What the relaxed density matrices get wrong

Example 1: oxygen difluoride, in 3-21G

Oxygen difluoride (F₂O, SMILES FOF, with its heavy atoms numbered from the left). Its nuclei are fixed at these points, in Å:
F1 0 −1.091 0.253
O 0 0 −0.569
F3 0 1.091 0.253
We keep 20 electrons in 24 localized RHF/3-21G orbitals, and freeze 6 core electrons. Filled in Hartree–Fock: 1 = s(F1), 2 = p(F1), 3 = px(F1), 4 = σ(F1–O), 5 = s(O), 6 = px(O), 7 = σ(O–F3), 8 = s(F3), 9 = p(F3), 10 = px(F3). Empty: 11 = σ*(F1–O), 12 = σ*(O–F3). Outer (empty, and beyond the valence shells): 13–16 = s, px, py, pz on F1; 17–20 = s, px, py, pz on O; 21–24 = s, px, py, pz on F3.

H is the Hamiltonian in these orbitals, defined by its integrals rounded to doubles, and E₀ is its lowest singlet energy, in this finite basis and not the continuum. Energies are in millihartree, measured from the Hartree–Fock energy, rounded to −272.00362 hartree. Hartree–Fock means the solution that our iterations reach, which need not be the lowest. Bounds are proved, rounding errors included, and other numbers are only computed. The bounds are rounded outwards, and the windows between them come from the printed numbers. A solve can stop short of its optimum, usually by under 0.1 millihartree, so two solves of the same program can differ slightly.

A lower bound L comes from a semidefinite program that writes H − L as a sum of squares, plus terms that vanish at this electron number and spin. The P, Q and G conditions supply the squares O†O in which O is a sum of terms a_p a_q (P), of terms a†_p a†_q (Q), or of terms a†_p a_q and a constant (G). The T2′ condition supplies (C + u)†(C + u) + (C + v)(C + v)†, whose three-body parts cancel. Here C is a sum of cubic terms a†_p a_q a_r, and u and v are sums of single annihilators. The T1 condition supplies C†C + CC† with C a sum of terms a_p a_q a_r. For a singlet, T1 and T2′ each split by the spin of C, into a doublet and a quartet part. The quartet part of T2′ has no u or v, so it is plain T2. The dual program minimizes the energy over one- and two-electron density matrices that give the vanishing terms a zero mean and no allowed square a negative one. No real state need have these relaxed density matrices. A square's mean is a quadratic form in its coefficients, so each condition says that this form's matrix has no negative eigenvalue. To write it, we normal-order the terms with respect to Hartree–Fock, and count distinct products of spin-orbital operators as orthonormal.

An upper bound comes from a trial state, for which we try two or more choices of orbitals and starting point, suggested by a rough solve with the whole T2′ doublet, and keep the most promising. Apart from the bound, we compute the state's second-order perturbation correction, from a random sample of its terms if there are too many to sum. After the rough solve, each solve starts near the trial state's density matrices or from an earlier solution, so a relaxed value that hardly affects the lower bound can stay too close to the trial state's.

A selected-CI trial state of about 2 million determinants in localized orbitals gives E₀ ≤ −385.1, and second-order perturbation theory would lower its energy by 0.85. In the tables of lower bounds, each row adds its own conditions to P, Q and G. T2′ there means its doublet part. Some rows restrict the index triples pqr of C, but not u and v. Occupied means filled in Hartree–Fock, and outer orbitals are the empty ones beyond the valence shells. Before the bound comes the lowest eigenvalue of the added matrix at the relaxed density matrices of P, Q and G, in thousandths. A negative eigenvalue is a violation, and any above −0.05 is shown as 0.
conditions | T2′ triples | lowest eigenvalue | E₀ ≥ | window
(a) P, Q and G alone | 0 | – | −454.7 | 69.6
(b) T2 quartet | – | −6.6 | −431.8 | 46.7
(c) T2′ with at least two indices occupied | 5200 | −14.0 | −421.3 | 36.2
(d) T2′ with at most one outer index | 6912 | −17.6 | −402.2 | 17.1
(e) T2′ in full | 13824 | −21.1 | −388.1 | 3.0

To see how each relaxation gets below the truth, we compare its density matrices with the trial state's, which are themselves only approximate. Write H as its Hartree–Fock energy plus the Fock operator and the repulsion, both normal-ordered with respect to Hartree–Fock. The class (pq|rs) holds the repulsion's terms that move one electron from q to p and another from s to r, and their adjoints, where f is a filled spin orbital and e an empty one. These are their means.
part of H | trial state | (a) | (b) | (c) | (d) | (e)
Fock operator | 429.8 | 567.9 | 539.7 | 538.7 | 477.4 | 443.0
(fe|fe), double excitations | −750.0 | −883.5 | −840.7 | −811.0 | −784.5 | −757.4
(fe|ef), exchange between a hole and a particle | 156.4 | 193.8 | 181.9 | 186.9 | 169.1 | 158.3
(ff|ee), attraction between a hole and a particle | −398.0 | −825.5 | −729.8 | −617.2 | −486.0 | −414.8
(ff|ff), scattering of two holes | 101.9 | 273.4 | 227.0 | 174.9 | 131.1 | 105.7
(ee|ee), scattering of two particles | 108.5 | 281.9 | 243.6 | 188.0 | 137.9 | 113.2
(ff|fe), a hole making a particle–hole pair | −2.9 | −15.4 | −6.6 | −14.9 | −10.2 | −3.5
(ee|fe), a particle making a particle–hole pair | −30.9 | −47.2 | −46.4 | −66.6 | −36.8 | −32.9
total, before rounding | −385.2 | −454.7 | −431.5 | −421.1 | −402.2 | −388.3
A total can fall slightly below its proved lower bound, as the relaxed density matrices aren't fully converged.

The Fock operator charges for moving electrons. These are the changes in occupation from Hartree–Fock, in thousandths, for some of the orbitals.
orbital | trial state | (a) | (b) | (c) | (d) | (e)
1 s(F1) | −11 | −14 | −14 | −13 | −12 | −12
2 p(F1) | −18 | −31 | −29 | −27 | −22 | −20
3 px(F1) | −12 | −22 | −21 | −23 | −18 | −12
4 σ(F1–O) | −64 | −70 | −68 | −71 | −64 | −65
5 s(O) | −23 | −32 | −30 | −30 | −24 | −24
6 px(O) | −16 | −39 | −35 | −43 | −30 | −18
7 σ(O–F3) | −64 | −70 | −68 | −71 | −64 | −65
11 σ*(F1–O) | 82 | 119 | 113 | 120 | 95 | 86
12 σ*(O–F3) | 82 | 119 | 113 | 120 | 95 | 86
13 outer s(F1) | 5.2 | 7.0 | 6.3 | 6.2 | 5.8 | 5.4
14 outer px(F1) | 10 | 12 | 12 | 12 | 11 | 11
17 outer s(O) | 5.4 | 7.4 | 6.8 | 7.0 | 6.5 | 5.6
18 outer px(O) | 12 | 15 | 15 | 14 | 14 | 13

Next we sort the amplitudes ⟨a†_a↑ a†_b↓ a_j↓ a_i↑⟩ of the double excitations by their size in the trial state. The entries are the sums of their squares, in thousandths.
size (leaving out those under 0.0003) | number | trial state | (a) | (b) | (c) | (d) | (e)
over 0.03 | 15 | 52.4 | 57.0 | 55.8 | 57.1 | 52.2 | 52.6
0.01 to 0.03 | 98 | 30.6 | 53.2 | 46.1 | 45.0 | 37.4 | 31.9
0.003 to 0.01 | 339 | 12.2 | 29.4 | 22.0 | 18.0 | 14.6 | 12.8
0.001 to 0.003 | 1004 | 3.11 | 14.2 | 9.10 | 4.99 | 3.94 | 3.36
0.0003 to 0.001 | 1694 | 0.57 | 4.9 | 2.6 | 1.0 | 0.79 | 0.64

Last, in each class, some of the single means that P, Q and G get most wrong. Each is of a†_p↑ a†_r↓ a_s↓ a_q↑, normal-ordered and in thousandths, and comes after its coefficient (pq|rs) in H.

Double excitations:
p,q,r,s | (pq|rs) | trial state | (a) | (b) | (c) | (d) | (e)
2,12,9,11: p(F1), σ*(O–F3), p(F3), σ*(F1–O) | −7 | 11.8 | 29.3 | 23.0 | 21.6 | 16.6 | 12.9
4,12,7,11: σ(F1–O), σ*(O–F3), σ(O–F3), σ*(F1–O) | −13 | 11.7 | 31.4 | 17.8 | 20.9 | 12.6 | 12.2
5,11,5,11: s(O), σ*(F1–O), s(O), σ*(F1–O) | 73 | −36.6 | −47.8 | −43.9 | −46.0 | −42.0 | −37.1
5,11,6,14: s(O), σ*(F1–O), px(O), outer px(F1) | −8 | 2.2 | 14.9 | 11.1 | 3.0 | 2.6 | 2.4
5,11,7,11: s(O), σ*(F1–O), σ(O–F3), σ*(F1–O) | 14 | −3.6 | −14.7 | −7.7 | −8.3 | −4.2 | −3.7
6,12,6,12: px(O), σ*(O–F3), px(O), σ*(O–F3) | 31 | −26.0 | −45.1 | −44.8 | −46.7 | −38.1 | −27.5
6,12,10,12: px(O), σ*(O–F3), px(F3), σ*(O–F3) | −2 | 10.9 | 24.6 | 21.5 | 20.3 | 13.3 | 12.3
7,12,9,11: σ(O–F3), σ*(O–F3), p(F3), σ*(F1–O) | 41 | −25.0 | −39.8 | −35.9 | −35.5 | −30.4 | −25.9
8,12,8,12: s(F3), σ*(O–F3), s(F3), σ*(O–F3) | 77 | −27.3 | −40.5 | −34.9 | −36.6 | −33.8 | −27.5

Exchange between a hole and a particle:
p,q,r,s | (pq|rs) | trial state | (a) | (b) | (c) | (d) | (e)
2,12,11,4: p(F1), σ*(O–F3), σ*(F1–O), σ(F1–O) | −41 | −4.6 | −7.6 | −6.5 | −7.2 | −5.8 | −4.6
2,12,12,2: p(F1), σ*(O–F3), σ*(O–F3), p(F1) | 14 | 2.9 | 7.6 | 6.0 | 6.2 | 4.4 | 3.5

Attraction between a hole and a particle:
p,q,r,s | (pq|rs) | trial state | (a) | (b) | (c) | (d) | (e)
4,7,12,11: σ(F1–O), σ(O–F3), σ*(O–F3), σ*(F1–O) | −14 | 3.3 | 9.7 | 5.0 | 6.5 | 3.7 | 3.8
5,5,12,12: s(O), s(O), σ*(O–F3), σ*(O–F3) | 602 | −3.9 | −9.1 | −8.5 | −7.0 | −5.1 | −4.2
6,6,11,11: px(O), px(O), σ*(F1–O), σ*(F1–O) | 615 | −1.9 | −11.7 | −9.7 | −8.2 | −4.5 | −2.3

Scattering of two holes:
p,q,r,s | (pq|rs) | trial state | (a) | (b) | (c) | (d) | (e)
4,4,7,7: σ(F1–O), σ(F1–O), σ(O–F3), σ(O–F3) | 451 | 2.0 | 5.8 | 3.6 | 3.9 | 2.2 | 2.1
5,5,5,5: s(O), s(O), s(O), s(O) | 891 | 4.7 | 9.9 | 7.6 | 7.9 | 6.1 | 4.9
6,6,6,6: px(O), px(O), px(O), px(O) | 846 | 3.7 | 9.4 | 8.0 | 9.1 | 6.5 | 4.1
6,6,9,9: px(O), px(O), p(F3), p(F3) | 354 | 0.1 | 4.8 | 3.0 | 1.9 | 0.9 | 0.2

Scattering of two particles:
p,q,r,s | (pq|rs) | trial state | (a) | (b) | (c) | (d) | (e)
11,11,11,11: σ*(F1–O), σ*(F1–O), σ*(F1–O), σ*(F1–O) | 738 | 29.6 | 37.5 | 38.4 | 37.3 | 32.2 | 30.2
11,11,12,12: σ*(F1–O), σ*(F1–O), σ*(O–F3), σ*(O–F3) | 511 | 4.9 | 17.7 | 18.3 | 15.6 | 7.3 | 5.7

A hole making a particle–hole pair:
p,q,r,s | (pq|rs) | trial state | (a) | (b) | (c) | (d) | (e)
2,2,4,11: p(F1), p(F1), σ(F1–O), σ*(F1–O) | 223 | −1.0 | −2.5 | −2.2 | −2.3 | −1.6 | −1.2
4,9,4,11: σ(F1–O), p(F3), σ(F1–O), σ*(F1–O) | 23 | 3.8 | 6.1 | 5.7 | 5.8 | 4.9 | 4.2
6,12,7,6: px(O), σ*(O–F3), σ(O–F3), px(O) | 28 | −0.1 | −1.6 | −0.9 | −1.5 | −0.7 | −0.1

A particle making a particle–hole pair:
p,q,r,s | (pq|rs) | trial state | (a) | (b) | (c) | (d) | (e)
2,12,11,11: p(F1), σ*(O–F3), σ*(F1–O), σ*(F1–O) | −19 | −0.4 | 1.3 | 1.2 | 0.8 | 0.6 | −0.2
5,12,12,12: s(O), σ*(O–F3), σ*(O–F3), σ*(O–F3) | 49 | −0.9 | −3.7 | −1.8 | −2.1 | −1.3 | −1.0
7,11,12,11: σ(O–F3), σ*(F1–O), σ*(O–F3), σ*(F1–O) | 18 | −0.2 | −2.3 | −1.0 | −2.3 | −0.2 | −0.3
7,12,12,17: σ(O–F3), σ*(O–F3), σ*(O–F3), outer s(O) | −57 | 0.4 | 1.7 | 1.1 | 1.5 | 0.6 | 0.5

With P, Q and G alone, 18 of the 27 errors here that have a nonzero coefficient lower the energy. Over whole classes, that relaxation's errors are 138.1 in the Fock operator, −133.5 in the double excitations, 37.4 in the exchange, −427.5 + 171.5 + 173.4 = −82.6 in the attraction and scattering together, and −12.5 − 16.3 = −28.8 in the last two classes.

Example 2: nitrosyl fluoride, in 6-31G

The definitions and methods carry over from above, with every symbol now referring to this example.

Nitrosyl fluoride (FNO, SMILES O=NF). Its nuclei are fixed at these points, in Å:
O −0.271 −1.06 0
N 0.503 −0.224 0
F −0.15 1.117 0
We keep 18 electrons in 24 localized RHF/6-31G orbitals, and freeze 6 core electrons. Filled in Hartree–Fock: 1 = sp(O), 2 = p(O), 3 = σ(O–N), 4 = πz(O–N), 5 = sp(N), 6 = σ(N–F), 7 = s(F), 8 = p(F), 9 = pz(F). Empty: 10 = σ*(O–N), 11 = πz*(O–N), 12 = σ*(N–F). Outer (empty, and beyond the valence shells): 13–16 = s, px, py, pz on O; 17–20 = s, px, py, pz on N; 21–24 = s, px, py, pz on F.

Energies are in millihartree, measured from the Hartree–Fock energy, rounded to −228.50999 hartree.

A selected-CI trial state of about 2 million determinants in localized orbitals gives E₀ ≤ −398.5, and second-order perturbation theory would lower its energy by 2.3.
conditions | T2′ triples | lowest eigenvalue | E₀ ≥ | window
(a) P, Q and G alone | 0 | – | −493.3 | 94.8
(b) T1 | – | −12.8 | −463.5 | 65.0
(c) T2 quartet | – | −11.4 | −462.2 | 63.7
(d) T2′ with no outer index | 1728 | −21.6 | −479.1 | 80.6
(e) T2′ in full | 13824 | −36.7 | −404.5 | 6.0

part of H | trial state | (a) | (b) | (c) | (d) | (e)
Fock operator | 443.7 | 625.1 | 584.0 | 594.7 | 600.0 | 472.1
(fe|fe), double excitations | −763.6 | −947.0 | −892.1 | −887.7 | −922.1 | −778.5
(fe|ef), exchange between a hole and a particle | 199.3 | 266.5 | 248.5 | 245.4 | 256.6 | 205.7
(ff|ee), attraction between a hole and a particle | −476.1 | −1102.6 | −940.7 | −960.0 | −930.3 | −514.7
(ff|ff), scattering of two holes | 131.7 | 387.7 | 326.4 | 315.9 | 311.6 | 141.4
(ee|ee), scattering of two particles | 126.6 | 377.9 | 312.7 | 320.0 | 301.4 | 137.6
(ff|fe), a hole making a particle–hole pair | −30.6 | −49.9 | −53.7 | −39.0 | −47.2 | −34.5
(ee|fe), a particle making a particle–hole pair | −29.6 | −51.0 | −48.2 | −51.0 | −49.0 | −33.8
total, before rounding | −398.5 | −493.2 | −463.1 | −461.8 | −479.0 | −404.6
A total can fall slightly below its proved lower bound, as the relaxed density matrices aren't fully converged.

These are the changes in occupation from Hartree–Fock, in thousandths, for some of the orbitals.
orbital | trial state | (a) | (b) | (c) | (d) | (e)
1 sp(O) | −18 | −26 | −25 | −26 | −24 | −19
2 p(O) | −51 | −88 | −80 | −81 | −82 | −56
3 σ(O–N) | −24 | −28 | −28 | −28 | −27 | −25
4 πz(O–N) | −84 | −94 | −97 | −96 | −90 | −86
5 sp(N) | −37 | −72 | −60 | −62 | −63 | −41
6 σ(N–F) | −61 | −82 | −77 | −75 | −78 | −63
7 s(F) | −12 | −17 | −16 | −17 | −17 | −13
8 p(F) | −18 | −33 | −30 | −32 | −34 | −20
9 pz(F) | −38 | −61 | −59 | −61 | −59 | −43
10 σ*(O–N) | 31 | 40 | 40 | 40 | 38 | 32
11 πz*(O–N) | 107 | 176 | 164 | 167 | 153 | 118
12 σ*(N–F) | 104 | 137 | 135 | 136 | 135 | 111
13 outer s(O) | 7 | 11 | 10 | 10 | 11 | 8
14 outer px(O) | 9 | 13 | 12 | 12 | 13 | 10
17 outer s(N) | 8 | 14 | 12 | 13 | 14 | 9
18 outer px(N) | 7 | 12 | 11 | 11 | 12 | 8
21 outer s(F) | 8 | 12 | 10 | 10 | 12 | 8
22 outer px(F) | 13 | 16 | 15 | 15 | 16 | 14

Next we sort the amplitudes ⟨a†_a↑ a†_b↓ a_j↓ a_i↑⟩ of the double excitations by their size in the trial state.
size (leaving out those under 0.0003) | number | trial state | (a) | (b) | (c) | (d) | (e)
over 0.03 | 14 | 58.1 | 85.2 | 75.5 | 76.0 | 72.9 | 58.9
0.01 to 0.03 | 168 | 42.7 | 73.6 | 63.4 | 62.1 | 64.8 | 44.8
0.003 to 0.01 | 551 | 15.3 | 40.9 | 31.8 | 29.7 | 36.1 | 16.5
0.001 to 0.003 | 1325 | 4.25 | 20.5 | 13.2 | 12.5 | 17.9 | 4.86
0.0003 to 0.001 | 2179 | 0.78 | 9.7 | 4.8 | 4.8 | 8.4 | 0.97

Last, in each class, some of the single means that P, Q and G get most wrong.

Double excitations:
p,q,r,s | (pq|rs) | trial state | (a) | (b) | (c) | (d) | (e)
1,11,1,11: sp(O), πz*(O–N), sp(O), πz*(O–N) | 61 | −26.3 | −44.7 | −35.2 | −39.0 | −43.4 | −26.9
2,10,2,10: p(O), σ*(O–N), p(O), σ*(O–N) | 34 | −14.0 | −30.1 | −24.8 | −25.2 | −18.0 | −14.9
2,12,2,12: p(O), σ*(N–F), p(O), σ*(N–F) | 70 | −46.6 | −65.3 | −59.9 | −63.0 | −59.3 | −47.9
3,11,4,10: σ(O–N), πz*(O–N), πz(O–N), σ*(O–N) | 30 | −17.5 | −33.4 | −28.0 | −27.6 | −21.9 | −17.8
5,10,5,10: sp(N), σ*(O–N), sp(N), σ*(O–N) | 45 | −17.6 | −35.7 | −27.6 | −27.5 | −23.2 | −18.3
5,11,5,11: sp(N), πz*(O–N), sp(N), πz*(O–N) | 73 | −56.5 | −81.7 | −68.5 | −71.1 | −76.3 | −58.4
5,12,5,12: sp(N), σ*(N–F), sp(N), σ*(N–F) | 65 | −45.4 | −67.5 | −58.6 | −62.3 | −55.7 | −46.6
6,12,9,11: σ(N–F), σ*(N–F), pz(F), πz*(O–N) | −52 | 38.7 | 55.3 | 47.3 | 51.5 | 51.5 | 40.4

Exchange between a hole and a particle:
p,q,r,s | (pq|rs) | trial state | (a) | (b) | (c) | (d) | (e)
2,12,11,4: p(O), σ*(N–F), πz*(O–N), πz(O–N) | 90 | 12.0 | 15.9 | 14.5 | 13.7 | 14.4 | 11.8
2,12,12,2: p(O), σ*(N–F), σ*(N–F), p(O) | 70 | 12.2 | 17.6 | 16.3 | 16.1 | 17.6 | 13.6
6,12,11,9: σ(N–F), σ*(N–F), πz*(O–N), pz(F) | −52 | −8.3 | −13.3 | −11.2 | −11.2 | −11.7 | −9.0
9,11,11,9: pz(F), πz*(O–N), πz*(O–N), pz(F) | 23 | 9.3 | 18.1 | 16.6 | 16.4 | 16.7 | 11.7

Attraction between a hole and a particle:
p,q,r,s | (pq|rs) | trial state | (a) | (b) | (c) | (d) | (e)
2,2,11,11: p(O), p(O), πz*(O–N), πz*(O–N) | 534 | −6.4 | −17.8 | −17.8 | −15.9 | −12.3 | −7.1
5,5,11,11: sp(N), sp(N), πz*(O–N), πz*(O–N) | 564 | −6.2 | −22.9 | −16.6 | −18.6 | −16.3 | −7.8
5,5,12,12: sp(N), sp(N), σ*(N–F), σ*(N–F) | 569 | −5.9 | −19.7 | −15.1 | −15.9 | −13.5 | −6.9

Scattering of two holes:
p,q,r,s | (pq|rs) | trial state | (a) | (b) | (c) | (d) | (e)
2,2,5,5: p(O), p(O), sp(N), sp(N) | 362 | 1.6 | 13.4 | 8.1 | 9.4 | 8.1 | 2.3
4,4,5,5: πz(O–N), πz(O–N), sp(N), sp(N) | 468 | 2.2 | 11.3 | 6.8 | 7.4 | 6.7 | 2.9
5,5,5,5: sp(N), sp(N), sp(N), sp(N) | 821 | 9.5 | 22.5 | 18.5 | 17.3 | 18.5 | 10.2

Scattering of two particles:
p,q,r,s | (pq|rs) | trial state | (a) | (b) | (c) | (d) | (e)
11,11,11,11: πz*(O–N), πz*(O–N), πz*(O–N), πz*(O–N) | 616 | 30.2 | 44.0 | 48.0 | 48.7 | 40.0 | 31.5
11,11,12,12: πz*(O–N), πz*(O–N), σ*(N–F), σ*(N–F) | 516 | 9.6 | 25.0 | 24.4 | 24.8 | 17.7 | 10.8
12,12,12,12: σ*(N–F), σ*(N–F), σ*(N–F), σ*(N–F) | 649 | 26.3 | 38.1 | 39.5 | 36.4 | 33.0 | 26.8

A hole making a particle–hole pair:
p,q,r,s | (pq|rs) | trial state | (a) | (b) | (c) | (d) | (e)
2,2,2,12: p(O), p(O), p(O), σ*(N–F) | 123 | −4.1 | −8.1 | −6.8 | −7.0 | −6.8 | −4.6
2,2,4,11: p(O), p(O), πz(O–N), πz*(O–N) | 150 | −4.4 | −8.9 | −7.4 | −7.8 | −7.8 | −5.1
2,6,4,11: p(O), σ(N–F), πz(O–N), πz*(O–N) | 22 | −1.0 | −4.5 | −2.9 | −2.9 | −3.3 | −1.4

A particle making a particle–hole pair:
p,q,r,s | (pq|rs) | trial state | (a) | (b) | (c) | (d) | (e)
5,11,11,10: sp(N), πz*(O–N), πz*(O–N), σ*(O–N) | −24 | 0.2 | 4.4 | 2.0 | 1.6 | 0.9 | 0.4
5,11,12,11: sp(N), πz*(O–N), σ*(N–F), πz*(O–N) | 12 | −1.6 | −5.9 | −3.9 | −3.4 | −3.7 | −2.1

With P, Q and G alone, 16 of the 26 errors here that have a nonzero coefficient lower the energy. Over whole classes, that relaxation's errors are 181.4 in the Fock operator, −183.4 in the double excitations, 67.2 in the exchange, −626.5 + 256.0 + 251.3 = −119.2 in the attraction and scattering together, and −19.3 − 21.4 = −40.7 in the last two classes.

Example 3: the acetaldehyde enolate with its C2–O bond stretched to 1.50 Å, in 6-31G

The definitions and methods carry over from above, with every symbol now referring to this example.

The acetaldehyde enolate (C₂H₃O⁻, SMILES C=C[O-], with its heavy atoms numbered from the left), with its C2–O bond stretched from 1.26 to 1.50 Å. Its nuclei are fixed at these points, in Å:
C1 0.13 −1.233 0
C2 −0.39 0.016 0
O 0.299 1.349 0
H4 −0.506 −2.111 0
H5 1.198 −1.409 0
H6 −1.53 0.03 0
We keep 18 electrons in 30 localized RHF/6-31G orbitals, and freeze 6 core electrons. Filled in Hartree–Fock: 1 = σ(C1–C2), 2 = πz(C1–C2), 3 = σ(C1–H4), 4 = σ(C1–H5), 5 = σ(C2–O), 6 = σ(C2–H6), 7 = s(O), 8 = p(O), 9 = pz(O). Empty: 10 = σ*(C1–C2), 11 = πz*(C1–C2), 12 = σ*(C1–H4), 13 = σ*(C1–H5), 14 = σ*(C2–O), 15 = σ*(C2–H6). Outer (empty, and beyond the valence shells): 16–19 = s, px, py, pz on C1; 20–23 = s, px, py, pz on C2; 24–27 = s, px, py, pz on O; 28 = s on H4; 29 = s on H5; 30 = s on H6.

Energies are in millihartree, measured from the Hartree–Fock energy, rounded to −152.19229 hartree.

We use the doublet part of T2′, in which C has spin ½ and is a sum of terms E_pq a_r, where E_pq = a†_p↑ a_q↑ + a†_p↓ a_q↓.

A selected-CI trial state of about 2 million determinants in localized orbitals gives E₀ ≤ −343.9, and second-order perturbation theory would lower its energy by 4.2.
conditions | T2′ triples | lowest eigenvalue | E₀ ≥ | window
(a) P, Q and G alone | 0 | – | −451.6 | 107.7
(b) T2′ with q or r occupied | 13770 | −38.1 | −368.3 | 24.4
(c) T2′ with at least one index occupied | 17739 | −44.4 | −357.0 | 13.1
(d) T2′ in full | 27000 | −46.3 | −352.2 | 8.3

part of H | trial state | (a) | (b) | (c) | (d)
Fock operator | 402.0 | 592.4 | 486.5 | 458.4 | 438.2
(fe|fe), double excitations | −659.0 | −876.6 | −711.8 | −691.6 | −682.0
(fe|ef), exchange between a hole and a particle | 146.8 | 221.8 | 168.0 | 161.7 | 155.5
(ff|ee), attraction between a hole and a particle | −416.3 | −1204.5 | −614.9 | −514.1 | −462.6
(ff|ff), scattering of two holes | 110.7 | 444.4 | 178.8 | 142.6 | 123.1
(ee|ee), scattering of two particles | 112.3 | 447.4 | 179.3 | 141.2 | 125.0
(ff|fe), a hole making a particle–hole pair | −15.3 | −32.2 | −23.2 | −23.1 | −19.2
(ee|fe), a particle making a particle–hole pair | −25.1 | −44.3 | −30.9 | −32.1 | −30.1
total, before rounding | −343.9 | −451.6 | −368.2 | −357.0 | −352.1

These are the changes in occupation from Hartree–Fock, in thousandths, for some of the orbitals.
orbital | trial state | (a) | (b) | (c) | (d)
1 σ(C1–C2) | −26 | −36 | −29 | −30 | −29
2 πz(C1–C2) | −75 | −109 | −96 | −87 | −81
3 σ(C1–H4) | −29 | −40 | −32 | −33 | −32
5 σ(C2–O) | −52 | −64 | −56 | −58 | −56
6 σ(C2–H6) | −33 | −48 | −38 | −38 | −36
7 s(O) | −18 | −26 | −20 | −21 | −20
8 p(O) | −29 | −63 | −51 | −38 | −34
9 pz(O) | −58 | −112 | −93 | −75 | −67
10 σ*(C1–C2) | 23 | 35 | 30 | 27 | 25
11 πz*(C1–C2) | 101 | 149 | 131 | 124 | 113
12 σ*(C1–H4) | 23 | 40 | 31 | 27 | 26
13 σ*(C1–H5) | 22 | 38 | 29 | 26 | 25
14 σ*(C2–O) | 54 | 77 | 69 | 63 | 59
15 σ*(C2–H6) | 30 | 49 | 40 | 36 | 34
16 outer s(C1) | 3.0 | 5.9 | 4.2 | 3.6 | 3.4
17 outer px(C1) | 3.1 | 5.7 | 4.2 | 3.7 | 3.6
24 outer s(O) | 9 | 13 | 10 | 10 | 9
25 outer px(O) | 14 | 18 | 16 | 15 | 15
28 outer s(H4) | 3.6 | 7.6 | 5.2 | 4.5 | 4.2

Next we sort the amplitudes ⟨a†_a↑ a†_b↓ a_j↓ a_i↑⟩ of the double excitations by their size in the trial state.
size (leaving out those under 0.0003) | number | trial state | (a) | (b) | (c) | (d)
over 0.03 | 15 | 66.6 | 104 | 73.9 | 70.9 | 68.4
0.01 to 0.03 | 125 | 33.4 | 62.8 | 38.8 | 36.6 | 35.6
0.003 to 0.01 | 820 | 22.7 | 81.1 | 31.5 | 27.0 | 25.8
0.001 to 0.003 | 2010 | 6.26 | 38.0 | 10.5 | 8.39 | 7.93
0.0003 to 0.001 | 4244 | 1.51 | 18.1 | 3.10 | 2.36 | 2.20

Last, in each class, some of the single means that P, Q and G get most wrong.

Double excitations:
p,q,r,s | (pq|rs) | trial state | (a) | (b) | (c) | (d)
2,11,2,11: πz(C1–C2), πz*(C1–C2), πz(C1–C2), πz*(C1–C2) | 121 | −131.0 | −156.7 | −136.6 | −135.2 | −131.9
3,12,3,12: σ(C1–H4), σ*(C1–H4), σ(C1–H4), σ*(C1–H4) | 157 | −80.2 | −101.8 | −84.4 | −82.0 | −81.1
4,13,4,13: σ(C1–H5), σ*(C1–H5), σ(C1–H5), σ*(C1–H5) | 157 | −80.0 | −101.2 | −84.0 | −81.7 | −80.8
5,11,6,11: σ(C2–O), πz*(C1–C2), σ(C2–H6), πz*(C1–C2) | 13 | −6.9 | −26.5 | −10.4 | −7.6 | −7.4
6,15,6,15: σ(C2–H6), σ*(C2–H6), σ(C2–H6), σ*(C2–H6) | 158 | −87.3 | −110.0 | −92.9 | −89.6 | −88.3
9,11,9,11: pz(O), πz*(C1–C2), pz(O), πz*(C1–C2) | 55 | −57.1 | −85.3 | −62.1 | −63.0 | −59.8

Exchange between a hole and a particle:
p,q,r,s | (pq|rs) | trial state | (a) | (b) | (c) | (d)
2,11,14,3: πz(C1–C2), πz*(C1–C2), σ*(C2–O), σ(C1–H4) | 13 | 1.9 | 5.7 | 2.6 | 2.4 | 2.2
8,12,11,9: p(O), σ*(C1–H4), πz*(C1–C2), pz(O) | 6 | 2.1 | 7.5 | 3.6 | 3.3 | 3.0
8,15,11,9: p(O), σ*(C2–H6), πz*(C1–C2), pz(O) | 20 | 4.8 | 11.4 | 6.4 | 6.3 | 5.8
9,11,11,9: pz(O), πz*(C1–C2), πz*(C1–C2), pz(O) | 55 | 12.3 | 22.1 | 17.2 | 16.2 | 14.8

Attraction between a hole and a particle:
p,q,r,s | (pq|rs) | trial state | (a) | (b) | (c) | (d)
2,2,11,11: πz(C1–C2), πz(C1–C2), πz*(C1–C2), πz*(C1–C2) | 434 | −22.7 | −41.2 | −29.7 | −27.1 | −24.7
2,2,14,14: πz(C1–C2), πz(C1–C2), σ*(C2–O), σ*(C2–O) | 323 | −1.8 | −13.3 | −4.5 | −3.2 | −2.0
9,9,11,11: pz(O), pz(O), πz*(C1–C2), πz*(C1–C2) | 330 | −6.9 | −21.2 | −10.0 | −9.2 | −7.7

Scattering of two holes:
p,q,r,s | (pq|rs) | trial state | (a) | (b) | (c) | (d)
2,2,2,2: πz(C1–C2), πz(C1–C2), πz(C1–C2), πz(C1–C2) | 452 | 22.0 | 35.2 | 26.4 | 24.8 | 22.8
2,2,8,8: πz(C1–C2), πz(C1–C2), p(O), p(O) | 233 | 0.6 | 13.8 | 4.7 | 2.0 | 1.2
2,2,9,9: πz(C1–C2), πz(C1–C2), pz(O), pz(O) | 244 | 2.0 | 19.4 | 8.3 | 5.0 | 3.2
6,6,9,9: σ(C2–H6), σ(C2–H6), pz(O), pz(O) | 268 | 0.7 | 10.5 | 3.3 | 1.8 | 1.2

Scattering of two particles:
p,q,r,s | (pq|rs) | trial state | (a) | (b) | (c) | (d)
11,11,11,11: πz*(C1–C2), πz*(C1–C2), πz*(C1–C2), πz*(C1–C2) | 487 | 25.8 | 43.9 | 32.1 | 31.8 | 27.2
11,11,14,14: πz*(C1–C2), πz*(C1–C2), σ*(C2–O), σ*(C2–O) | 431 | 5.9 | 17.3 | 9.0 | 7.9 | 6.7
15,15,15,15: σ*(C2–H6), σ*(C2–H6), σ*(C2–H6), σ*(C2–H6) | 627 | 8.8 | 17.3 | 10.3 | 9.5 | 9.2

A hole making a particle–hole pair:
p,q,r,s | (pq|rs) | trial state | (a) | (b) | (c) | (d)
2,2,2,11: πz(C1–C2), πz(C1–C2), πz(C1–C2), πz*(C1–C2) | 31 | −4.2 | −8.0 | −6.7 | −5.4 | −4.7
5,14,9,9: σ(C2–O), σ*(C2–O), pz(O), pz(O) | −151 | 4.7 | 9.1 | 6.3 | 6.0 | 5.3
9,9,9,11: pz(O), pz(O), pz(O), πz*(C1–C2) | 121 | −5.5 | −13.9 | −9.0 | −8.3 | −6.9

A particle making a particle–hole pair:
p,q,r,s | (pq|rs) | trial state | (a) | (b) | (c) | (d)
2,14,11,14: πz(C1–C2), σ*(C2–O), πz*(C1–C2), σ*(C2–O) | −14 | 0.6 | 3.7 | 0.9 | 1.0 | 0.8
5,11,11,14: σ(C2–O), πz*(C1–C2), πz*(C1–C2), σ*(C2–O) | 19 | −1.7 | −5.4 | −2.9 | −2.7 | −2.3
9,11,11,11: pz(O), πz*(C1–C2), πz*(C1–C2), πz*(C1–C2) | −39 | 4.1 | 9.2 | 5.3 | 6.2 | 5.3

With P, Q and G alone, 15 of the 26 errors here that have a nonzero coefficient lower the energy. Over whole classes, that relaxation's errors are 190.4 in the Fock operator, −217.6 in the double excitations, 75.0 in the exchange, −788.2 + 333.7 + 335.1 = −119.4 in the attraction and scattering together, and −16.9 − 19.2 = −36.1 in the last two classes.